A donor in a flat parabolic dot

The confinement has ω_x = 1 and ω_y = 2. In effective atomic units and without spin, H = ½p² + ½x² + 2y² − 1/r. Enclose E, the lowest level with even parity under x → −x and even parity under y → −y, in the 2D continuum.

Bounds, including intermediate ones, are rounded outwards (lower ones down, upper ones up), and each ε up to which W ≥ 0 is proved is rounded down. Gaps and percentages come from the printed numbers.

Expanded, H = H₀ − 1/r with H₀ = ½p² + ½x² + 2y². Its normal modes have Ω = 1 along x; Ω = 2 along y. So its spectrum in the sector starts at E₀ = 1.5.

Dropping the harmonic terms leaves the Coulomb level n = 1/2, so E ≥ −2. Giving 0.45p² to the attraction puts its level n = 1/2 at −2/0.9. Then H₀ − 0.45p² starts at 1.5·√0.1 ≥ 0.474. Together, E ≥ −1.749. From above, the trial function e^(−λr) with n, abs(m) = 1/2, 0 has ⟨H⟩ = 0.5λ² − 2λ + 1.875/λ², and λ = 2.3 gives E ≤ −1.600.

To prove E ≥ ε, show that H − ε has no negative eigenvalue. For a share t of the kinetic energy, write H − ε = [t(p² + λ²)/2 − 1/r] + W. The bracket is diagonal in the Sturmians, which are Coulomb functions with the common exponent λ and ⟨1/r⟩ = 1. Its entries are tλn − 1, with n = radial nodes + |m| + ½, so only the first few are negative. If W ≥ 0, then W ≥ WP(PWP)⁻¹PW for any projector P (Aronszajn), and with P on a few Sturmians that leaves a finite matrix. For one function φ, with w = ⟨s, Wφ⟩ on each Sturmian s, the determinant changes sign, so that one negative eigenvalue is lifted, if ⟨φ, Wφ⟩ + Σw²/(tλn − 1) < 0. Sturmians left out of a table have w = 0.

Take t = 0.762, λ = 2.5 and ε = −1.651. Then H₀ − 0.381p² starts at 1.5·√0.238 ≥ 0.73177. That is at least ε + tλ²/2 = 0.73025, so W ≥ 0. For the single Sturmian φ with n, abs(m) = 1/2, 0,
  Wφ = [0.2975/r − 1.474 + ½x² + 2y²]φ.
The table has each operator's element between s and φ at λ = 1. By scaling, w is their sum with the weights −1.474/2.5 = −0.5896, 0.5/2.5³ = 0.032 and 2/2.5³ = 0.128, plus 0.2975 for s = φ.
s (n, abs(m)) | overlap | x² | y² | w | tλn − 1 | w²/(tλn − 1)
1/2, 0 | 1/2 | 3/8 | 3/8 | 0.06270 | −0.0475 | −0.08276
3/2, 0 | −1/2 | −9/8 | −9/8 | 0.1148 | 1.8575 | 0.007095
5/2, 0 | 0 | 9/8 | 9/8 | 0.1800 | 3.7625 | 0.008611
5/2, 2 | 0 | 5√3/8 | −5√3/8 | −0.1039 | 3.7625 | 0.002869
7/2, 0 | 0 | −3/8 | −3/8 | −0.06000 | 5.6675 | 6.352e-4
7/2, 2 | 0 | −√15/8 | √15/8 | 0.04648 | 5.6675 | 3.8e-4
The last column and ⟨φ, Wφ⟩ = 0.06270 add up to −4.7e-4 < 0. That lifts the bracket's only negative entry, so E ≥ −1.651.

Now P takes all Sturmians with n ≤ N. The upper bound is Rayleigh–Ritz's in the same shells, with its own λ, and both are checked in interval arithmetic.
N | functions | λ | t | lower | upper | gap/binding | seconds, given λ
1/2 | 1 | 2.7 | 0.683 | −1.6470 | −1.600 | 0.015 | 0.01
3/2 | 2 | 3.5 | 0.45 | −1.6456 | −1.626 | 0.0062 | 0.009
5/2 | 4 | 2.9 | 0.6127 | −1.64326 | −1.6413 | 6.2e-4 | 0.01
9/2 | 9 | 2.9 | 0.6127 | −1.643053 | −1.642956 | 3.1e-5 | 0.02
13/2 | 16 | 4 | 0.3558 | −1.6430316 | −1.6430233 | 2.6e-6 | 0.02
19/2 | 30 | 5 | 0.23 | −1.643026044 | −1.643025994 | 1.6e-8 | 0.01
The binding energy obeys 3.143025994 ≤ E₀ − E ≤ 3.143026044, and relative gaps use its lower end. The earlier lower bounds fall short of the best upper one by 11% (free atom), 3.4% (shared kinetic energy) and 0.25% (one-function projection).

Perturbation theory from −2 adds 0.46875 at first order, and −0.2426 (|m| = 0) and −0.04669 (|m| = 2) at second order. Its total, −1.821, is below the best lower bound by 5.7% of the binding energy.

At N = 9/2 and λ = 2.9, a small t leaves more Sturmians with tλn < 1, and a large t makes W ≥ 0 fail sooner:
t | 1/(tλ) | W ≥ 0 is proved up to ε = | lower
0.06 | 5.75 | 1.202 | none found
0.2 | 1.72 | 0.500 | −1.64368
0.3 | 1.15 | −0.007 | −1.64339
0.6127 | 0.563 | −1.643 | −1.643053
0.8 | 0.431 | −2.694 | −2.70

The best Ritz function's moments (uncertified), with the first trial's in brackets, are ⟨1/r⟩ ≈ 4.49 (4.60), ⟨x²⟩ ≈ 0.138 (0.142) and ⟨y²⟩ ≈ 0.115 (0.142). The weights of abs(m) = 0, 2 and 4 are 0.9984, 0.0015 and 8.0e-6.

Other levels, bounded the same way:
sector | level | lower | upper | level − E ≥ | ≤
odd in x, even in y | 1 | 1.4638 | 1.4639 | 3.1068 | 3.1070
even in x, odd in y | 1 | 2.2822 | 2.2823 | 3.9252 | 3.9254
odd in x, odd in y | 1 | 3.6960 | 3.6961 | 5.3390 | 5.3392

Varying a factor on the confining frequencies:
factor | E₀ | binding at least | at most
0.3 | 0.45 | 2.4097 | 2.4098
0.7 | 1.05 | 2.8569 | 2.8570
1 | 1.5 | 3.1430 | 3.1431
1.4 | 2.1 | 3.4806 | 3.4807